The mixture A₃B in a three-dimensional trap, with Gaussian forces

Three bosons A of mass 4 and one particle B of mass 1 move in ℝ³, each with p²/2m + ½mx² (ħ = ω = 1). A pair at distance r has V = exp(−r²/2.25) for AA and V = −exp(−r²/2.25) for AB. E is the ground-state energy.

Bounds, including those on the pairs' levels, are rounded outwards (lower ones down, upper ones up). The gap and percentages come from the printed numbers.

The total mass is 12 + 1 = 13. Post's identity makes H − 3/2 a sum of pair terms ½wp² + ½kr² + V, with k = mm′/13 and w = (m + m′)²/(13mm′). Bazley's projection certifies their levels.
pair | number | k | w | √(wk) | first order | level ≥
AA | 3 | 16/13 | 4/13 | 0.6154 | 0.9231 + 0.7401 | 1.6372
AB | 3 | 4/13 | 25/52 | 0.3846 | 0.5769 − 0.5154 | −0.0004
So E ≥ 1.5 + 3 × 1.6372 − 3 × 0.0004 = 6.4104.

The internal kinetic energy of A₃ can be reshared, since any normalized mix of pᵢ − P/N, pⱼ − P′/N′ and two species' relative momentum is conjugate to r, with P and P′ their total momenta. A share s from N bosons of total mass M gives like pairs w = 4s/M, and n unlike pairs √w = Σ√(s(N − 1)²/Mn) + √((M + M′)²/13MM′n). A gives 0.76 (was 12/13) to AA and 0.24 (was 1/13) to AB (0.25 s to optimize).
pair | w, rounded down | √(wk) | first order | level ≥
AA | 0.76 × 1/3 ≥ 0.25333 | 0.5584 | 0.8376 + 0.7592 | 1.5708
AB | [√(0.24 × 1/9) + √(13/36)]² ≥ 0.58403 | 0.4239 | 0.6359 − 0.4885 | 0.0881
Now E ≥ 1.5 + 3 × 1.5708 + 3 × 0.0881 = 6.4767.

From above take exp(−½Σar²), with a = 0.98 for AA and 0.46 for AB. A pair has ⟨r²⟩ = (3/2)R and ⟨exp(−r²/2.25)⟩ = (1 + R/2.25)^(−3/2), where R is its resistance in a network of conductances a. Modes within A have stiffness 3 × 0.98 + 1 × 0.46 = 3.4. Energies are rounded up.
pair | R | (3/4)a(1/m + 1/m′) | (3/4)kR | ⟨V⟩ | all such pairs
AA | 2/3.4 ≈ 0.588235 | 0.36750 | 0.54299 | 0.70584 | 4.84899
AB | (2/3)/3.4 + 1/1.380 ≈ 0.92072 | 0.43125 | 0.21248 | −0.59777 | 0.13788
With the centre of mass, E ≤ 6.4869.

So 6.4767 ≤ E ≤ 6.4869. The gap 0.0102 is 0.26% of the trial state's Σ|⟨V⟩| = 3.91, and resharing closed 87% of Post's. Gaussians of the unrounded widths overshoot the reshared levels by totals of 0.0031 for AA and 0.0070 for AB, leaving 0.0001 for the trial state's extra kinetic energy and rounding. Repulsion wins, as E is above the free 6.

Changing only AB gives:
V for AB | A's share to AB | Post | reshared | upper
exp(−r²/2.25) | 0.053 | 9.451 | 9.453 | 9.500
−0.5 exp(−r²/2.25) | 0.18 | 7.318 | 7.347 | 7.354
−2 exp(−r²/2.25) | 0.35 | 4.411 | 4.587 | 4.604